Random isotopes in a harmonic hexagonal diamond lattice: the zero-point energy

Atoms of mass 1 on the infinite hexagonal diamond lattice (puckered honeycomb layers, joined by axial bonds) have one displacement x each. A site has 3 layer bonds and 1 axial bond. A bond costs ½K(x_i − x_j)², with K = 4 (layer) and 1 (axial). Independently, with probability 1/5, each atom has its mass multiplied by 1/4.
Bound the quantum ground-state energy per atom, e, with ħ = 1.

Bounds and ranges, including those in percent, are rounded outwards (lower ends down, upper ends up). Gaps and other percentages come from the printed bounds.

Let ξ = 1 or 4 be the factor on an atom's inverse mass, so that ξ_k = ⟨ξᵏ⟩ = 1.6, 4, 13.6, 52, 205.6. With D the force-constant matrix in mass-weighted coordinates, e = ½ tr √D per atom. This is 1.7206 to 1.7208 if every ξ = 1, and 3.4412 to 3.4415 if every ξ = 4. It is jointly concave in the ξ's and, as a trace norm, jointly convex in their square roots. By Jensen's inequality, the uniform crystal with ξ = 1.6 gives e ≤ 2.177, and that with ξ = 1.44 = ⟨√ξ⟩² gives e ≥ 2.064. The latter is also the energy of two pure domains, up to rounding.

At most μ₀ = 1 mode per atom can have ω > 0. The moments μ_k = tr Dᵏ per atom are sums over closed walks on the atoms. Staying has the weight 13/m, and stepping along a bond −K/m. Using one atom j times brings a factor ξ_j:
μ₁ = 13ξ₁ = 20.8
μ₂ = 169ξ₂ + 49ξ₁² = 801.44
μ₃ = 2197ξ₃ + 1911ξ₁ξ₂ = 42109.6
μ₄ = 28561ξ₄ + 33124ξ₁ξ₃ + 17331ξ₂² + 3264ξ₁²ξ₂ = 2516669.6
μ₅ = 371293ξ₅ + 538265ξ₁ξ₄ + 588250ξ₂ξ₃ + 106080ξ₁²ξ₃ + 106080ξ₁ξ₂² = 159531218.08

Now 2e sums ω over the modes, and μ_k sums ω²ᵏ. By Hölder's inequality, e ≤ ½√(μ₀μ₁) ≤ 2.2804 and e ≥ ½√(μ₁³/μ₂) ≥ 1.6754. Polynomials that are nonnegative for ω ≥ 0 and have no odd power beyond ω, summed over the modes, do better:
(ω − 3)²(ω − 8)²(ω² + 22ω + 145) = ω⁶ − 170ω⁴ + 13465ω² − 63888ω + 83520 ≥ 0, so 127776e ≤ 83520μ₀ + 13465μ₁ − 170μ₂ + μ₃, or e ≤ 2.1089.
ω(ω − 4)²(ω − 8)²(11ω³ + 264ω² + 2224ω + 6912) = 11ω⁸ − 1824ω⁶ + 105216ω⁴ − 3031040ω² + 7077888ω ≥ 0, so 14155776e ≥ 3031040μ₁ − 105216μ₂ + 1824μ₃ − 11μ₄, or e ≥ 1.9671.

Such polynomials with n double roots need the moments up to μ_2n, and the best roots are Gauss nodes. The moments are exact, from an expansion in the fluctuations of ξ with the listed number of terms.
n | μ_2n/μ_(2n−1) | terms | e ≥ | e ≤ | gap/upper bound | seconds from n − 1 to n
2 | 59.8 | 224 | 1.9675 | 2.1041 | 6.5% | 0.001
3 | 65.6 | 1460 | 2.0203 | 2.0832 | 3.0% | 0.003
4 | 68.9 | 8792 | 2.0480 | 2.0746 | 1.3% | 0.01
5 | 71.4 | 51578 | 2.0579 | 2.0725 | 0.70% | 0.07
6 | 73.4 | 298164 | 2.0623 | 2.0713 | 0.43% | 0.5
7 | 75.0 | 1702206 | 2.0652 | 2.0706 | 0.26% | 5
In all, 2.0652 ≤ e ≤ 2.0706.

The random mixture lies 0.01% to 0.29% above two pure domains, so zero-point motion strictly favours demixing. At other probabilities, with n = 6 or the domains for the lower bound:
probability | μ₁ | μ₂ | e ≥ | e ≤ | excess over domains
0.1 | 16.9 | 505.31 | 1.8926 (domains) | 1.8969 | at most 0.23%
0.25 | 22.75 | 952.8125 | 2.1507 (domains) | 2.1582 | at most 0.35%
0.5 | 32.5 | 1742.75 | 2.5823 | 2.5902 | 0.04% to 0.37%
0.75 | 42.25 | 2587.8125 | 3.0122 | 3.0183 | 0.02% to 0.25%
0.9 | 48.1 | 3121.31 | 3.2691 (domains) | 3.2731 | at most 0.13%